Ising model on the pyrochlore lattice, with J₁, J₂, J₃′ and Y

The infinite pyrochlore lattice has sites (0,0,0), (1,1,0), (1,0,1), (0,1,1), repeated with periods (2,2,0), (2,0,2) and (0,2,2), with metric R² = x² + y² + z². Each site has a spin σ = ±1, and H = Σ J σᵢσⱼ + Σ Y σᵢσⱼσₖσₗ, counting each pair once, with couplings labelled by symmetry class. Y acts on every image of the tetrahedron (−1,−1,0), (0,0,0), (1,0,1), (0,1,1) (6 per site).

class | R² | example | pairs per site
1 | 2 | (0,0,0) to (1,1,0) | 3
2 | 6 | (0,0,0) to (2,−1,1) | 6
3′ | 8 | (0,0,0) to (2,2,0), a site at its midpoint | 3

Bound the ground-state energy per site, E₀, for (J₁, J₂, J₃′, Y) = (4, 2, 4, −1), (−3, 3, 3, 1), (6, 1, 1, 1), (8, 7, 5, −1) and (−8, 2, −2, 1).

With spatial averages C = ⟨σᵢσⱼ⟩ and U = ⟨σᵢσⱼσₖσₗ⟩, the energy per site is E = 3J₁C₁ + 6J₂C₂ + 3J₃′C₃′ + 6YU. An inequality that holds in every state of a small cluster can be averaged over all the cluster's symmetry images. That makes it a linear constraint on these moments in any configuration, periodic or not. Below, a, b, c, … are the values on a cluster's sites, in order, and brackets give the classes of their pairs. Each step adds a constraint that the last optimum violates, and minimizes E again. The steps were picked from a wider search, with the final certificate known.

For (4, 2, 4, −1), E = 12C₁ + 12C₂ + 12C₃′ − 6U. Term by term, E ≥ −42 at the moments (C₁, C₂, C₃′, U) = (−1, −1, −1, 1).
On the right triangle a (0,0,0), b (2,2,0), c (1,0,1) [ac in class 1; bc in 2; ab in 3′], ⟨(a+b+c)²⟩ = 3 + 2C₁ + 2C₂ + 2C₃′ ≥ 1, as the sum is odd, so L₁ = 1 + C₁ + C₂ + C₃′ ≥ 0. It was −2 at the last optimum; now linear programming gives E ≥ −18 at (−1, −1, 1, 1).
On the 5-site cluster a (2,1,−1), b (0,0,0), c (2,2,0), d (1,0,1), e (0,1,1) [ac, bd, be, de in 1; ab, ad, cd, ce in 2; ae, bc in 3′], ⟨(a+b+c+d+e)²⟩ = 5 + 8C₁ + 8C₂ + 4C₃′ ≥ 1, so L₂ = 1 + 2C₁ + 2C₂ + C₃′ ≥ 0. It was −2, but (−1, 1, −1, 1) still reaches −18.
On (0,0,0), (1,1,0), (2,2,0) [ab, bc in 1; ac in 3′], (a+b+c)² ≥ 1 gives L₃ = 1 + 2C₁ + C₃′ ≥ 0. It was −2, but (0, 0, −1, 1) still reaches −18.
On a (2,1,−1), b (0,0,0), c (1,1,0), d (2,2,0), e (1,0,1), add these lines, whose means follow the arrows:
  bd → C₃′
  −(abce + acde) → −2U
Over 2⁵ states the least sum is −1, so L₄ = 1 + C₃′ − 2U ≥ 0. It was −2; now E ≥ −12 at (0, 0, −1, 0).
The certificate is E + 12 = 6L₂ + 3L₄ + 3(1 + C₃′), in which no term is negative. From above, a search of periodic cells suggests σ = −1 only at (0,0,0), (1,1,0), (−2,2,0), (−1,3,0), (1,0,1), (0,1,1), (3,2,1), (2,3,1), (0,−2,2), (−2,0,2), (3,1,2), (1,3,2), (0,−1,3), (−1,0,3), (2,1,3), (1,2,3), with periods (4,4,0), (4,0,4), (0,4,4) (32-site cell). Per cell 48 of 96, 96 of 192 and 96 of 96 pairs are antiparallel, which matches the optimum, so E₀ = −12.
Relative to the ordering energy (a uniformly random configuration’s energy minus this one’s), 12, the gap went 250%, 50%, 50%, 50%, 0, and dropping one constraint reopens it to 50% (L₂) or 50% (L₄). For general couplings the multipliers are 3J₂ on L₂, (3J₁ − 6J₂)/2 on L₃, −3Y on L₄ and (6J₃′ + 6Y − 3J₁)/2 on (1 + C₃′). Varying Y alone, the proof holds for −2 ≤ Y ≤ 0.

For (−3, 3, 3, 1), E = −9C₁ + 18C₂ + 9C₃′ + 6U. With L₁ to L₄, E ≥ −42 at (1, −1, −1, −1).
On (2,2,0), (1,0,1), (3,1,2) [all pairs in class 2], (a+b+c)² ≥ 1 gives L₅ = 1 + 3C₂ ≥ 0. It was −2; now E ≥ −30 at (1, −1/3, −1, −1).
On the sites of L₃, (a−b+c)² ≥ 1 gives L₆ = 1 − 2C₁ + C₃′ ≥ 0. It was −2; now E ≥ −39/2 at (1/6, −1/3, −2/3, −1).
On the tetrahedron a (−1,−1,0), b (0,0,0), c (1,0,1), d (0,1,1), add:
  −(ab + cd) → −2C₁
  abcd → U
Over 2⁴ states the least sum is −1, so L₇ = 1 − 2C₁ + U ≥ 0. It was −1/3; now E ≥ −35/2 at (1/6, −1/3, −2/3, −2/3).
On a (2,1,−1), b (0,0,0), c (1,1,0), d (2,2,0), e (0,1,1) [ac, ad, bc, be, cd, ce in 1; ab, de in 2; ae, bd in 3′], ⟨(a+b−c+d+e)²⟩ = 5 − 4C₁ + 4C₂ + 4C₃′ ≥ 1, so L₈ = 1 − C₁ + C₂ + C₃′ ≥ 0. It was −1/6; now E ≥ −50/3 at (1/9, −1/3, −5/9, −7/9).
On the sites of L₄, add:
  ad + be − (bc + cd) → 0, in class 1
  ab + de → 2C₂
  2bd → 2C₃′
  abce + acde → 2U
Over 2⁵ states the least sum is −2, so L₉ = 1 + C₂ + C₃′ + U ≥ 0. It was −2/3; now E ≥ −14 at (1/3, −1/3, −1/3, −1/3).
The certificate is E + 14 = (17/4)L₅ + (15/4)L₆ + (3/4)L₇ + (21/4)L₉. Take σ = −1 only where y ≡ 0, 1 mod 4 (8-site cell). Per cell 8 of 24, 32 of 48 and 16 of 24 pairs are antiparallel, which matches the optimum, so E₀ = −14.
Relative to the ordering energy, 14, the gap went 200%, 114%, 39%, 25%, 19%, 0, and dropping one constraint reopens it to 43% (L₅), 7.1% (L₇) or 19% (L₉). Dropping just L₆ costs nothing. The simpler choice of σ = −1 only where x + y + z ≡ 0 mod 4 (4-site cell) has moments (0, 0, 1, −1), so the certificate's nonzero terms are L₅ = 1, L₆ = 2 and L₉ = 1, and it lies (17/4)·1 + (15/4)·2 + (21/4)·1 = 17 above the lower bound.

For (6, 1, 1, 1), E = 18C₁ + 6C₂ + 3C₃′ + 6U. With L₁ to L₉, E ≥ −21 at (−1, 0, 1, −1).
On (0,0,0), (1,1,0), (1,0,1) [all pairs in class 1], (a+b+c)² ≥ 1 gives L₁₀ = 1 + 3C₁ ≥ 0. It was −2; now E ≥ −13 at (−1/3, −1/3, 1/3, −1).
On the tetrahedron a (−1,−1,0), b (0,0,0), c (1,0,1), d (0,1,1) [ab, bc, bd, cd in 1; ac, ad in 2; abcd in U], ⟨(1−a)(1−b)(1−c)(1−d) + (1+a)(1+b)(1+c)(1+d)⟩ = 2 + 8C₁ + 4C₂ + 2U, so L₁₁ = 1 + 4C₁ + 2C₂ + U ≥ 0. It was −2; now E ≥ −9 at (−1/3, 2/3, −1/3, −1).
On the sites of L₁₁, ⟨(1−a)(1−b)(1+c)(1+d) + (1+a)(1+b)(1−c)(1−d)⟩ = 2 − 4C₂ + 2U, so L₁₂ = 1 − 2C₂ + U ≥ 0. It was −4/3; now E ≥ −39/5 at (−1/5, 1/5, −3/5, −3/5).
On the sites of L₄, add:
  bd → C₃′
  abce + acde → 2U
Over 2⁵ states the least sum is −1, so L₁₃ = 1 + C₃′ + 2U ≥ 0. It was −4/5; now E ≥ −7 at (−1/3, 1/3, −1/3, −1/3).
The certificate is E + 7 = 2L₃ + (7/2)L₁₁ + (1/2)L₁₂ + L₁₃. Take σ = −1 only where 2x + y ≡ 0, 3 mod 4 (8-site cell). Per cell 16 of 24, 16 of 48 and 16 of 24 pairs are antiparallel, which matches the optimum, so E₀ = −7.
Relative to the ordering energy, 7, the gap went 200%, 86%, 29%, 11%, 0, and dropping one constraint reopens it to 9.5% (L₃), 57% (L₁₁) or 11% (L₁₃). Dropping just L₁₂ costs nothing. For general couplings the multipliers are (J₁ − 2J₂ + 4J₃′ − 4Y)/2 on L₃, (J₁ + J₂ − 2J₃′ + 2Y)/2 on L₁₁, (J₁ − 5J₂ − 2J₃′ + 2Y)/2 on L₁₂ and (2J₂ + 2J₃′ + 4Y − J₁)/2 on L₁₃. Varying J₂ alone, the proof holds for 0 ≤ J₂ ≤ 6/5.

For (8, 7, 5, −1), E = 24C₁ + 42C₂ + 15C₃′ − 6U. With L₁ to L₁₃, E ≥ −21 at (−2/9, −1/3, 1/9, 5/9).
On a (2,1,−1), b (0,0,0), c (1,1,0), d (2,2,0), e (1,0,1) [ac, ad, bc, be, cd, ce in 1; ab, ae, de in 2; bd in 3′], ⟨(a+b+c+d+e)²⟩ = 5 + 12C₁ + 6C₂ + 2C₃′ ≥ 1, so L₁₄ = 2 + 6C₁ + 3C₂ + C₃′ ≥ 0. It was −2/9, but (−1/6, −1/3, 0, 1/2) still reaches −21.
On a (2,1,−1), b (1,2,−1), c (0,0,0), d (1,1,0), e (2,2,0), f (1,0,1), g (0,1,1), add:
  2(ab + ae + be + cf + cg + fg) − (ad + bd + cd + de + df + dg) → 6C₁
  2(ac + af + bc + bg + ef + eg) → 12C₂
  2(ag + bf + ce) → 6C₃′
  −(abcd + acdf + adef + bcdg + bdeg + defg) → −6U
Over 2⁷ states the least sum is −6, so L₁₅ = 1 + C₁ + 2C₂ + C₃′ − U ≥ 0. It was −1/3; now E ≥ −19 at (−1/9, −1/3, −1/9, 1/9).
The certificate is E + 19 = 9L₂ + 4L₅ + 6L₁₅. Take σ = −1 only at (0,2,−2), (1,3,−2), (0,0,0), (1,1,0), (−2,2,0), (3,3,0), (1,0,1), (0,1,1), (3,2,1), (−2,3,1), (−2,0,2), (3,1,2), (−1,0,3), (2,1,3), (1,2,3), (0,3,3), with periods (0,4,0), (4,0,4), (4,0,−4) (32-site cell). Per cell 48 of 96, 128 of 192 and 64 of 96 pairs are antiparallel, and the moments are (0, −1/3, −1/3, 0), so E₀ = −19.
Relative to the ordering energy, 19, the gap went 11%, 11%, 0, and dropping one constraint reopens it to 11% (L₂), 42% (L₅) or 11% (L₁₅). The simpler choice of σ = −1 only where 3y + z ≡ 0, 3, 5 mod 6 (12-site cell) has moments (−1/9, −1/3, 1/9, 1/9), so the certificate's nonzero terms are L₂ = 2/9 and L₁₅ = 2/9, and it lies 9·(2/9) + 6·(2/9) = 10/3 above the lower bound.

For (−8, 2, −2, 1), E = −24C₁ + 12C₂ − 6C₃′ + 6U. With L₁ to L₁₅, E ≥ −28 at (1, −1/3, 1, 1).
On (−1,−1,0), (0,0,0), (1,0,1) [ab, bc in 1; ac in 2], (a−b+c)² ≥ 1 gives L₁₆ = 1 − 2C₁ + C₂ ≥ 0. It was −4/3; now E ≥ −20 at (1/3, −1/3, 1, −1/3).
On the sites of L₁, (b+c−a)² ≥ 1 gives L₁₇ = 1 − C₁ + C₂ − C₃′ ≥ 0. It was −2/3; now E ≥ −16 at (1/3, −1/3, 1/3, −1/3).
On a (3,0,−1), b (2,1,−1), c (0,0,0), d (1,1,0), e (2,2,0), f (2,−1,1), g (1,0,1), add:
  −(cd + de) − 2(ab + fg) − 3(be + cg) → −12C₁
  4af + 3(bc + eg) + 2(ad + ae + cf + df) − 2bg → 16C₂
  −4ce → −4C₃′
  2(abde + cdfg) + bcdg + bdeg → 6U
Over 2⁷ states the least sum is −10, so L₁₈ = 5 − 6C₁ + 8C₂ − 2C₃′ + 3U ≥ 0. It was −4/3; now E ≥ −108/7 at (3/7, −1/7, 3/7, −1/7).
On (0,0,0), (−1,3,0), (−3,0,1) [ab, ac in a further class 4, with R² = 10; bc in a further class 5, with R² = 14], (a+b+c)² ≥ 1 gives 1 + 2C₄ + C₅ ≥ 0. On a (1,1,0), b (2,2,0), c (1,0,1), d (3,2,1), e (2,0,2) [ab, ac, bd, ce in 1; ad, ae, bc, de in 2; be, cd in a further class 3, with R² = 8], ⟨(a−b−c+d+e)²⟩ = 5 − 8C₁ + 8C₂ − 4C₃ ≥ 1, so 1 − 2C₁ + 2C₂ − C₃ ≥ 0. On a (0,0,0), b (2,2,0), c (2,−1,1), d (0,1,1), e (2,0,2) [ad, ce in 1; ac, bd, de in 2; be in 3; ab, ae, cd in 3′; bc in 4], ⟨(b+d+e−a−c)²⟩ = 5 − 4C₁ + 6C₂ − 6C₃′ + 2C₃ − 2C₄ ≥ 1, so 2 − 2C₁ + 3C₂ − 3C₃′ + C₃ − C₄ ≥ 0. On a (1,2,−1), b (0,0,0), c (1,1,0), d (3,2,1), e (2,0,2) [ac, bc in 1; ab, cd, ce, de in 2; ad, be in 3′; ae, bd in 5], ⟨(c+d+e−a−b)²⟩ = 5 − 4C₁ + 8C₂ − 4C₃′ − 4C₅ ≥ 1, so 1 − C₁ + 2C₂ − C₃′ − C₅ ≥ 0. Adding these four with weights 1, 2, 2 and 1 cancels C₃, C₄ and C₅ and leaves L₁₉ = 8 − 9C₁ + 12C₂ − 7C₃′ ≥ 0. It was −4/7; now E ≥ −15 at (1/2, 0, 1/2, 0).
The certificate is E + 15 = 6L₇ + (9/4)L₁₆ + (3/4)L₁₇ + (3/4)L₁₉. Take σ = −1 only where x + y − z ≡ 0 mod 8 (8-site cell). Per cell 6 of 24, 24 of 48 and 6 of 24 pairs are antiparallel, which matches the optimum, so E₀ = −15.
Relative to the ordering energy, 15, the gap went 87%, 33%, 6.7%, 2.9%, 0, and dropping one constraint reopens it to 28% (L₇), 4.6% (L₁₆), 1.3% (L₁₇) or 2.9% (L₁₉). As U = L₇ − (5/4)L₁₆ − (7/4)L₁₇ + (1/4)L₁₉, any configuration within ε of E₀ has −(7/3)ε ≤ U ≤ (1/3)ε.

The searches whose results were kept took 3 s.